Weighted clusters for the spin-1/2 Heisenberg model in a field on the bond-decorated dice lattice, J = (1, 1), h = 1

Spins 1/2 sit on the infinite dice lattice with an extra site on every bond. Its 2D cell has nine sites (A, B1, B2, C1 to C6), and C1(1,0) is C1 shifted by (1,0) cells. Each cell's twelve bonds form two symmetry classes:
class 1, J₁ = 1: B1–C1, B1–C2, B1–C3, B2–C4, B2–C5, B2–C6 (making three-arm stars)
class 2, J₂ = 1: A–C1(1,0), A–C2, A–C3(0,1), A–C4, A–C5(1,−1), A–C6(1,0) (making six-arm stars)
H = Σ J Sᵢ·Sⱼ − h Σ Sᶻᵢ counts each bond once, with h = 1 and ħ = 1. Bound the ground-state energy per site, e.

Bounds are rounded outwards (lower ones down, upper ones up), and the levels in the term-by-term sum down. Unless stated otherwise, gaps and percentages come from the printed numbers.

Let c₁, c₂ be the means of ⟨S·S⟩ over each class and m(A), m(B), m(C) those of ⟨Sᶻ⟩ over each letter's sites. Then e = (2/3)c₁ + (2/3)c₂ − (1/9)m(A) − (2/9)m(B) − (2/3)m(C). Let each bond take the field (1/6)|J| from an A site, (1/3)|J| from a B site and 0.5 |J| from a C site. One bond splits by its total Sᶻ, with levels −0.25 ± √(0.5² + (1/12)²), −1/6, 2/3 in class 1; −0.25 ± √(5/18), −1/12, 7/12 in class 2. Term by term, e ≥ −(2/3) × 0.7569 − (2/3) × 0.7771 > −1.0227.

Any state bounds e from above. These repeat a unit along the given cell vectors, perhaps with commuting or disjoint gates on top, so that interval arithmetic can evaluate them on the infinite lattice.
optimized unit | repeated by | e ≤
nine unentangled spins | (1,0) (0,1) | −0.5021
nine spins with 12 commuting gates exp(−iθSᶻSᶻ), one a bond, in local axes | (1,0) (0,1) | −0.6244
one 15-site and one 12-site cluster | (1,0) (1,−3) | −0.6084
one 16-site and one 11-site cluster joined by four 4-site and two 3-site gates | (1,1) (1,−2) | −0.6381

For Anderson's cluster bound, spread one cell's total couplings, 6 for c₁, 6 for c₂, −1 for m(A), −2 for m(B) and −6 for m(C), over the matching terms in a cluster, to make an operator W. Averaged over its symmetry copies, ⟨W⟩ = 9e in the ground state, so e ≥ λ/9 for its lowest eigenvalue λ. The weights can be tuned, and other terms added with weights that cancel over equivalent places, since neither changes that average. These are six of 45 clusters tried with tuned weights, each the best trade-off of bound and simplicity in its size range, except V, picked as a weaker contrast:
I, C1 with its two neighbours and two further sites: C1, A(−1,0), B1, C4(−1,0), B2(−1,0)
II, C1 with its two neighbours and four further sites: C1, A(−1,0), B1, C2(−1,0), C3(−1,1), C2, C3
III, C1 with its two neighbours and six further sites: C1, A(−1,0), B1, C6, C5(0,−1), C2(−1,0), C3(−1,1), C2, C3
IV, C1 with its two neighbours and nine further sites: C1, A(−1,0), B1, C4(−1,0), C6, C5(0,−1), C2(−1,0), C3(−1,1), C2, C3, A, A(0,−1)
V, a dodecagon: A, C4, B2, C5, A(−1,1), C6(0,1), B2(0,1), C4(0,1), A(0,1), C5(1,0), B2(1,0), C6(1,0)
VI, C1 with its two neighbours and eleven further sites: C1, A(−1,0), B1, C4(−1,0), C6, C5(0,−1), C2(−1,0), C3(−1,1), C2, C3, B2, B2(0,−1), A, A(0,−1)

The table has certified lower bounds on e, with the number of free weights in brackets. The gap is from a row's best bound to the best trial state's energy, relative to that energy's magnitude, 0.6381.
cluster | sites | bonds by class | equal weights | tuned weights | added pair terms | added three-site terms | gap | seconds
I | 5 | 2+2 | −0.7031 | none free | none free | none free | 10% | <0.1
II | 7 | 3+3 | −0.7324 | −0.6810 (4) | −0.6775 (12) | −0.6766 (22) | 6.0% | 0.5
III | 9 | 3+5 | −0.7134 | −0.6610 (6) | −0.6566 (20) | −0.6562 (51) | 2.8% | 2
IV | 12 | 3+8 | −0.7245 | −0.6514 (10) | −0.6456 (48) | −0.6453 (197)* | 1.1% | 51
V | 12 | 6+6 | −0.6867 | none free | none free | none free | 7.6% | 0.3
VI | 14 | 5+8 | −0.7150 | −0.6494 (12) | −0.6441 (68) | not run | 0.94% | 46
A * marks a search that stopped early. On VI, tuned weights close 85% of the gap from −0.7150 and added pair terms 6.9%. The 9 sites of III beat the 12 of V by 0.0305.

Number the sites of IV from 1 to 12. Each row's terms share its weight evenly.
for | terms | equal weight | mean in a ground state of that W | tuned weight
c₁ | 1–3 | 2 | −0.248 | 2.6
c₁ | 3–9, 3–10 | 4 | −0.425 | 3.4
c₂ | 1–2 | 0.75 | −0.276 | 2
c₂ | 2–4 | 0.75 | −0.332 | 0.5
c₂ | 2–5, 2–6 | 1.5 | −0.332 | 1.1
c₂ | 2–7, 2–8 | 1.5 | −0.332 | 1
c₂ | 9–11, 10–12 | 1.5 | −0.380 | 1.4
m(A) | 2 | −1/3 | −0.380 | −0.4
m(A) | 11, 12 | −2/3 | 0.217 | −0.6
m(B) | 3 | −2 | 0.061 | −2
m(C) | 1 | −0.75 | 0.352 | −3
m(C) | 4 | −0.75 | 0.480 | 0
m(C) | 5, 6 | −1.5 | 0.480 | 0.1
m(C) | 7, 8 | −1.5 | 0.480 | 0.1
m(C) | 9, 10 | −1.5 | 0.066 | −3.2
Equal weights let m(C) be 0.066 on site 9 but 0.480 on the equivalent site 5. Tuning gives these two terms the weights −1.6 and 0.050, and both means become 0.387 in a mixture of the tuned W's lowest states. For total Sᶻ = 0, 1, 2, 3, 4, W's lowest levels are −5.8330, −5.8558, −5.8651, −5.8495, −5.7670, and no other sector goes below the least of them. With these rounded weights, interval Cholesky factorization proves W ≥ −5.8652, so e ≥ −0.6517. The table's −0.6514 comes from a separate certificate, with the weights tuned to seven decimals.

That optimum still tells apart operators that the lattice makes equivalent. Added terms equalize the sets (a), (b) and (c) in turn, each the best of up to four tried, using eight of the 38 further free weights.
set | added terms | mean just before its turn | weight
(a) | SˣSˣ + SʸSʸ on 1–7, 1–8 | 0.057 | −0.663
(a) | SˣSˣ + SʸSʸ on 4–5, 4–6 | 0.101 | 0.244
(a) | SˣSˣ + SʸSʸ on 5–6 | 0.101 | 0.196
(a) | SˣSˣ + SʸSʸ on 7–8 | 0.101 | 0.223
(b) | Sᶻ₁Sᶻ₇, Sᶻ₁Sᶻ₈ | 0.155 | −0.555
(b) | Sᶻ₄Sᶻ₅, Sᶻ₄Sᶻ₆ | 0.199 | 0.317
(b) | Sᶻ₅Sᶻ₆ | 0.199 | 0.083
(b) | Sᶻ₇Sᶻ₈ | 0.199 | 0.155
(c) | SˣSˣ + SʸSʸ on 1–5, 1–6 | 0.050 | −0.403
(c) | SˣSˣ + SʸSʸ on 4–7, 4–8 | 0.071 | 0.242
(c) | SˣSˣ + SʸSʸ on 5–8, 6–7 | 0.071 | 0.161
The 15 earlier weights are now 2.902, 3.098, 2.021, 0.608, 1.128, 1.083, 1.16, −0.471, −0.529, −2, −3.666, 0.074, 0.078, 0.322, −2.808. With this rounding, W ≥ −5.8276, so e ≥ −0.6476, a gain of 0.0041. With unrounded weights, the three steps bring 40%, 51% and 9% of the gain. The table's −0.6456 comes from a separate certificate, with all 48 free weights tuned to seven decimals.

The best lower bound is the table's entry for VI with added pair terms, whose certificate isn't printed. So −0.6441 ≤ e ≤ −0.6381, which is 0.1360 to 0.1420 below the unentangled state's −0.5021. Diagonalizing 9 sites with periods (1,0) (0,1) gives an uncertified −0.6558, which the lower bound rules out for the infinite lattice.
uncertified mean | optimum of cluster VI | best trial state | difference × coefficient in e
c₁ | −0.3997 | −0.4017 | −0.0013
c₂ | −0.3119 | −0.3056 | 0.0042
m(A) | −0.3307 | −0.3722 | 0.0046
m(B) | −0.2735 | −0.3172 | 0.0097
m(C) | 0.4006 | 0.4178 | −0.0115
The last column adds up to 0.0057, which differs from cluster VI's gap of 0.0060 owing to rounding.

Retuning cluster IV, without added terms, at other values of h gives these bounds, beside some of its uncertified means:
h | e ≥ | m(A) | m(B) | m(C)
0.25 | −0.5287 | −0.30 | −0.25 | 0.37
0.5 | −0.5688 | −0.31 | −0.25 | 0.38
0.75 | −0.6097 | −0.31 | −0.25 | 0.38
1.25 | −0.6944 | −0.29 | −0.22 | 0.39
1.5 | −0.7398 | −0.27 | −0.16 | 0.38
2 | −0.8574 | −0.20 | 0.22 | 0.42
Used as a trial state at another h, the original ground state has energy e + (−(1/9)m(A) − (2/9)m(B) − (2/3)m(C))(h − 1), which can't be below that row's bound. Since e ≤ −0.6381, h = 1.5 gives (1/9)m(A) + (2/9)m(B) + (2/3)m(C) ≤ (−0.7398 + 0.6381)/(−0.5) ≤ 0.204 and h = 0.25 gives (1/9)m(A) + (2/9)m(B) + (2/3)m(C) ≥ (−0.5287 + 0.6381)/0.75 ≥ 0.145.